Low levels of a Cornell potential with a Gaussian contact term for bottomonium, bounded by tangent power laws

In the continuum in three dimensions, H = −0.2∇² + V(r), in GeV and GeV⁻¹, for two quarks of mass 5, with V(r) = −0.5/r + 0.18r + 0.2e^(−r²). A level (n,ℓ) has n radial nodes and angular momentum ℓ. Bound (0,0), (0,1), (1,0), (0,2), (2,0), (1,2), (2,1), (1,3) and (3,0), with errors relative to each level's kinetic energy.

Bounds are rounded outwards (lower ones down, upper ones up). Errors and gaps come from the printed numbers.

Here V′ = 0.5/r² + 0.18 − 0.4r e^(−r²) is positive, and V″ = 0.4(2r² − 1)e^(−r²) − 1/r³. If V is a convex function of h(r), each tangent c + a h lies below V and bounds every level from below, by min–max. Concavity gives upper bounds. Any contact radius t is valid. The tables round the best t, and give the tangent's a and c, the level in the potential a h, and the bound that results. Errors are measured from the middle of the node count's intervals, in the last table.

For h = r², rV″ − V′ = −1.5/r² − 0.18 + 0.8r³e^(−r²) is negative, so V is concave in h. Then a = 0.25/t³ + 0.09/t − 0.2e^(−t²) and c = 0.03(3t² − 25)/t + 0.2(1 + t²)e^(−t²). The oscillator gives E ≤ c + M√(0.2a), with M = 4n + 2ℓ + 3. This is best where t³V′ = 0.5t + 0.18t³ − 0.4t⁴e^(−t²) equals 0.1M².
level | M | t | a | c | level of a h | upper | error
(0,0) | 3 | 1.35 | 0.13595 | −0.3428 | 0.4947 | 0.152 | 48%
(0,1) | 5 | 2.1 | 0.06742 | −0.1550 | 0.5806 | 0.426 | 19%
(1,0) | 7 | 2.7 | 0.04590 | −0.0336 | 0.6707 | 0.638 | 45%
(0,2) | 7 | 2.7 | 0.04590 | −0.0336 | 0.6707 | 0.638 | 12%
(2,0) | 11 | 3.8 | 0.02824 | 0.1446 | 0.8267 | 0.972 | 40%
(1,2) | 11 | 3.8 | 0.02824 | 0.1446 | 0.8267 | 0.972 | 21%
(2,1) | 13 | 4.3 | 0.024075 | 0.2126 | 0.9021 | 1.115 | 28%
(1,3) | 13 | 4.3 | 0.024075 | 0.2126 | 0.9021 | 1.115 | 17%
(3,0) | 15 | 4.8 | 0.021011 | 0.2758 | 0.9724 | 1.249 | 36%

For h = −1/r^(3/2), rV″ + 5V′/2 = 0.25/r² + 0.45 + (0.8r³ − 1.4r)e^(−r²) is positive, so V is convex in h. Then a = √t (25 + 9t² − 20t³e^(−t²))/75 and c = (9t² − 5)/(30t) − (4t² − 3)e^(−t²)/15. By scaling, E ≥ c + 0.2ε(5a)⁴, where ε is a node-count bound for −∇² − 1/r^(3/2).
level | ε | t | a | c | level of a h | lower | error
(0,0) | −0.29863 | 0.56 | 0.2520 | −0.0446 | −0.1505 | −0.196 | 41%
(0,1) | −0.0026538 | 1.61 | 0.7119 | 0.3427 | −0.0852 | 0.257 | 38%
(1,0) | −0.011156 | 1.31 | 0.4939 | 0.2195 | −0.0830 | 0.136 | 88%
(0,2) | −0.00019705 | 2.3 | 1.4434 | 0.6114 | −0.1069 | 0.504 | 28%
(2,0) | −0.0014003 | 1.76 | 0.8483 | 0.4050 | −0.0906 | 0.314 | 113%
(1,2) | −0.000055882 | 2.7 | 1.9793 | 0.7471 | −0.1072 | 0.639 | 62%
(2,1) | −0.00011355 | 2.5 | 1.7002 | 0.6805 | −0.1186 | 0.561 | 97%
(1,3) | −0.000012278 | 3.3 | 2.979 | 0.9394 | −0.1209 | 0.818 | 51%
(3,0) | −0.00030303 | 2.2 | 1.3226 | 0.5756 | −0.1159 | 0.459 | 124%

For h = r, V″ = 0.4(2r² − 1)e^(−r²) − 1/r³ is negative, so V is concave in h. Then a = 0.5/t² + 0.18 − 0.4t e^(−t²) and c = 0.2(1 + 2t²)e^(−t²) − 1/t. By scaling, E ≤ c + 0.2ε(5a)^(2/3), where ε is a node-count bound for −∇² + r.
level | ε | t | a | c | level of a h | upper | error
(0,0) | 2.3382 | 1.24 | 0.3986 | −0.6313 | 0.7406 | 0.110 | 37%
(0,1) | 3.3613 | 1.97 | 0.29258 | −0.4715 | 0.8663 | 0.395 | 8.7%
(1,0) | 4.088 | 2.5 | 0.25807 | −0.3948 | 0.9690 | 0.575 | 28%
(0,2) | 4.2482 | 2.6 | 0.25276 | −0.3812 | 0.9932 | 0.612 | 4.6%
(2,0) | 5.5206 | 3.6 | 0.21858 | −0.2778 | 1.1715 | 0.894 | 22%
(1,2) | 5.6298 | 3.6 | 0.218577 | −0.2778 | 1.1946 | 0.917 | 7.2%
(2,1) | 6.2077 | 4.1 | 0.20974 | −0.2439 | 1.2815 | 1.038 | 11%
(1,3) | 6.3322 | 4.2 | 0.20834 | −0.2381 | 1.3014 | 1.064 | 5.1%
(3,0) | 6.7868 | 4.5 | 0.20469 | −0.2222 | 1.3785 | 1.157 | 18%

A validated node count gives the true levels. They are shown with the gap between the best bounds above, the uncertified kinetic energy and mean radius, and the local power 1 + rV″/V′ there:
level | E between | envelope gap | ⟨T⟩ | ⟨r⟩ | power
(0,0) | −0.0344 and −0.0343 | 78% | 0.392 | 1.03 | −0.54
(0,1) | 0.3689 and 0.3690 | 46% | 0.298 | 1.95 | 0.50
(1,0) | 0.4680 and 0.4681 | 116% | 0.377 | 2.35 | 0.46
(0,2) | 0.5967 and 0.5968 | 33% | 0.331 | 2.62 | 0.48
(2,0) | 0.7994 and 0.7995 | 135% | 0.430 | 3.42 | 0.62
(1,2) | 0.8878 and 0.8879 | 69% | 0.403 | 3.62 | 0.65
(2,1) | 0.9899 and 0.9900 | 108% | 0.443 | 4.00 | 0.70
(1,3) | 1.0416 and 1.0417 | 56% | 0.440 | 4.14 | 0.72
(3,0) | 1.0705 and 1.0706 | 142% | 0.493 | 4.35 | 0.74

Of the eight steps between these levels in order of energy, the envelopes prove (0,0) < (0,1). Concavity in r² itself (Baumgartner–Grosse–Martin) puts (1,0) below (0,2), (2,0) below (1,2) and (2,1) below (1,3), in fact by 0.13, 0.088 and 0.052.